Free energy of the five-state Potts antiferromagnet on the square lattice

The infinite square lattice has a site at each integer (x,y). Bonds join sites that differ by (1,0) or (0,1). Each site has one of the colours a, b, c, d, e, and δᵢⱼ is 1 for equal colours and 0 otherwise. The Boltzmann weight has a factor (1/4)^δᵢⱼ for each bond. Bound κ = lim Z^(1/N), where Z sums these weights on a rectangle of N sites with free boundaries. The free energy per site is −kT ln κ.

Bounds are rounded outwards (lower ones down, upper ones up), and the gaps between them come from the printed numbers.

Let λₙ and μₙ be the growth factors of Z per row on an open strip and on a cylinder, with rows of n sites. Building Z column by column instead uses a matrix S that is symmetric, because the weights are mirror symmetric. Rayleigh's principle for S, with half of a strip as trial vector, gives κ^(n−m) ≥ λₙ/λₘ for odd m < n, and tr Sⁿ gives κⁿ ≤ μₙ for even n (Calkin–Wilf).

Each growth factor is the top eigenvalue of a transfer matrix T. Rows equivalent under spatial symmetry or any permutation of the states form one class. Entry (i, j) sums the weights of all rows of class j that can follow one of class i.

Strip of 1, on a alone: λ₁ = 17/4.
Strip of 2, on aa, ab: 64T = [65 896; 56 932], so λ₂ = (997 + √952393)/128 ≈ 15.413.
Cylinder of 2, joined both ways round, on aa, ab: 256T = [65 3584; 56 3728], so μ₂ = (3793 + √14220385)/512 ≈ 14.773.
Strip of 3, on aaa, aab, aba, abc: 1024T = [257 6784 13568 33792; 212 6532 11840 37248; 212 5920 14288 37248; 176 6208 12416 38544] maps (33, 34, 35, 35) to (1896737, 1947164, 2012036, 2000480), so 2000480/35 ≤ 1024λ₃ ≤ 2012036/35. Numerically, λ₃ ≈ 55.902.
Cylinder of 3, on aaa, aab, abc: 4096T = [257 40704 135168; 212 37968 148992; 176 37248 154176] maps (45, 48, 49) to (8588589, 9132612, 9350448), so 9132612/48 ≤ 4096μ₃ ≤ 8588589/45. Numerically, μ₃ ≈ 46.562.

Each eigenvalue lies between a Rayleigh quotient and the largest ratio (Tv)ᵢ/vᵢ of a positive vector (Collatz–Wielandt), and what follows uses those enclosures unrounded, or the exact values. The table takes the best m, and gives the least gap so far in ln κ over the estimated entropy, Δ ≈ 1.44 per site. The time at n = 5 includes finding μ₅.
n | m | κ ≥ | κ ≤ | gap/Δ | time
2 | 1 | 3.6266 | 3.8437 | 4.0% | <0.01 s
3 | 1 | 3.6267 | – | 4.0% | <0.01 s
4 | 3 | 3.6268 | 3.6314 | 0.088% | 0.02 s
5 | 3 | 3.6268 | – | 0.088% | 0.1 s
6 | 5 | 3.62684 | 3.62700 | 0.0031% | 0.6 s
7 | 5 | 3.62684 | – | 0.0031% | 0.6 s
8 | 7 | 3.6268474 | 3.6268531 | 0.00011% | 24 s

Parity matters here: μ₃^(1/3) = 3.598 is below κ.

Altogether 1.2883637 ≤ ln κ ≤ 1.2883654. With all weights raised to the powers 1 ∓ 0.005, μ₈ gives κ ≤ 3.6296654 and κ ≤ 3.6240626. As ln κ is convex in that power, chords to κ ≥ 3.6268474 bound its slope, the mean log weight per site: −0.1554 ≤ ⟨ln w⟩ ≤ −0.1536. So the entropy has 1.4419 ≤ ln κ − ⟨ln w⟩ ≤ 1.4438.